Contact wells on a network of wires

(a) A network has the vertices A, B, C, wires of lengths AB = 1 and BC = 1, and one infinite lead at A and two infinite leads at C. A continuous ψ on it has the energy ∫ψ′² − Σgᵢψ(i)², with g = (3/2, 3/2, 1/2) at the vertices. Enclose the lowest energy E₀.
(b) As in (a), with g = (3/2, 3/2, 3/2).
(c) As in (a), with g = (3/2, 3/2, 3).

Bounds are rounded outwards (lower ones down, upper ones up). Gaps and percentages come from the rounded numbers as printed.

(a) At fixed values v on the wells, the least ∫(ψ′² + κ²ψ²) is κv·Mv. A stretch of length L adds coth κL to M's diagonal at both ends and −1/sinh κL between them, and a half-line adds 1. So E₀ ≥ −κ² exactly when κM − diag g ≥ 0, and as no off-diagonal entry is positive it is enough that κ(Mv)ᵢ ≥ gᵢvᵢ for one positive v. Rational e^κ makes M rational.

κ = ln 4 gives (coth, 1/sinh) = (17/15, 8/15) for L = 1. With v = (1, 1, 1),
  (8/5) ln 4 ≥ 3/2, as (Mv)₁ = 32/15 − 8/15 = 8/5
  (6/5) ln 4 ≥ 3/2, as (Mv)₂ = −8/15 + 34/15 − 8/15 = 6/5
  (13/5) ln 4 ≥ 1/2, as (Mv)₃ = −8/15 + 47/15 = 13/5
so E₀ ≥ −ln²4 > −1.922.

κ = ln(11/4) gives (coth, 1/sinh) = (137/105, 88/105) for L = 1. With v = (31, 30, 9),
  (4862/105) ln(11/4) ≥ 93/2, as (Mv)₁ = 7502/105 − 176/7 = 4862/105
  (940/21) ln(11/4) ≥ 45, as (Mv)₂ = −2728/105 + 548/7 − 264/35 = 940/21
  (23/5) ln(11/4) ≥ 9/2, as (Mv)₃ = −176/7 + 1041/35 = 23/5
so E₀ ≥ −ln²(11/4) > −1.024.

κ = ln(8/3) gives (coth, 1/sinh) = (73/55, 48/55) for L = 1. Then v = (3, 3, 1) has Mv = (48/11, 246/55, 39/55), and κv·Mv = (144/11 + 738/55 + 39/55) ln(8/3) < 27/2 + 27/2 + 1/2 = Σgv². So E₀ ≤ −ln²(8/3) < −0.962.

So −1.024 ≤ E₀ ≤ −0.962, a gap of 6.1% of |E₀|. Numerically (uncertified) E₀ ≈ −1.0114. On the same scale the lower bounds −1.922 and −1.024 miss it by 90% and 1.2%, and the upper by 4.9%.

(b) κ = ln 4 gives (coth, 1/sinh) = (17/15, 8/15) for L = 1. With v = (1, 1, 1),
  (8/5) ln 4 ≥ 3/2, as (Mv)₁ = 32/15 − 8/15 = 8/5
  (6/5) ln 4 ≥ 3/2, as (Mv)₂ = −8/15 + 34/15 − 8/15 = 6/5
  (13/5) ln 4 ≥ 3/2, as (Mv)₃ = −8/15 + 47/15 = 13/5
so E₀ ≥ −ln²4 > −1.922.

κ = ln 3 gives (coth, 1/sinh) = (5/4, 3/4) for L = 1. With v = (2, 2, 1),
  3 ln 3 ≥ 3, as (Mv)₁ = 9/2 − 3/2 = 3
  (11/4) ln 3 ≥ 3, as (Mv)₂ = −3/2 + 5 − 3/4 = 11/4
  (7/4) ln 3 ≥ 3/2, as (Mv)₃ = −3/2 + 13/4 = 7/4
so E₀ ≥ −ln²3 > −1.207.

κ = ln(11/4) gives (coth, 1/sinh) = (137/105, 88/105) for L = 1. Then v = (2, 2, 1) has Mv = (44/15, 284/105, 57/35), and κv·Mv = (88/15 + 568/105 + 57/35) ln(11/4) < 6 + 6 + 3/2 = Σgv². So E₀ ≤ −ln²(11/4) < −1.023.

So −1.207 ≤ E₀ ≤ −1.023, a gap of 17% of |E₀|. Numerically (uncertified) E₀ ≈ −1.0812. On the same scale the lower bounds −1.922 and −1.207 miss it by 78% and 12%, and the upper by 5.4%.

(c) κ = ln 4 gives (coth, 1/sinh) = (17/15, 8/15) for L = 1. With v = (1, 1, 1),
  (8/5) ln 4 ≥ 3/2, as (Mv)₁ = 32/15 − 8/15 = 8/5
  (6/5) ln 4 ≥ 3/2, as (Mv)₂ = −8/15 + 34/15 − 8/15 = 6/5
  (13/5) ln 4 ≥ 3, as (Mv)₃ = −8/15 + 47/15 = 13/5
so E₀ ≥ −ln²4 > −1.922.

κ = ln(10/3) gives (coth, 1/sinh) = (109/91, 60/91) for L = 1. With v = (5, 7, 7),
  (580/91) ln(10/3) ≥ 15/2, as (Mv)₁ = 1000/91 − 60/13 = 580/91
  (62/7) ln(10/3) ≥ 21/2, as (Mv)₂ = −300/91 + 218/13 − 60/13 = 62/7
  (231/13) ln(10/3) ≥ 21, as (Mv)₃ = −60/13 + 291/13 = 231/13
so E₀ ≥ −ln²(10/3) > −1.450.

κ = ln 3 gives (coth, 1/sinh) = (5/4, 3/4) for L = 1. Then v = (1, 1, 1) has Mv = (3/2, 1, 5/2), and κv·Mv = (3/2 + 1 + 5/2) ln 3 < 3/2 + 3/2 + 3 = Σgv². So E₀ ≤ −ln²3 < −1.206.

So −1.450 ≤ E₀ ≤ −1.206, a gap of 17% of |E₀|. Numerically (uncertified) E₀ ≈ −1.4099. On the same scale the lower bounds −1.922 and −1.450 miss it by 36% and 2.8%, and the upper by 14%.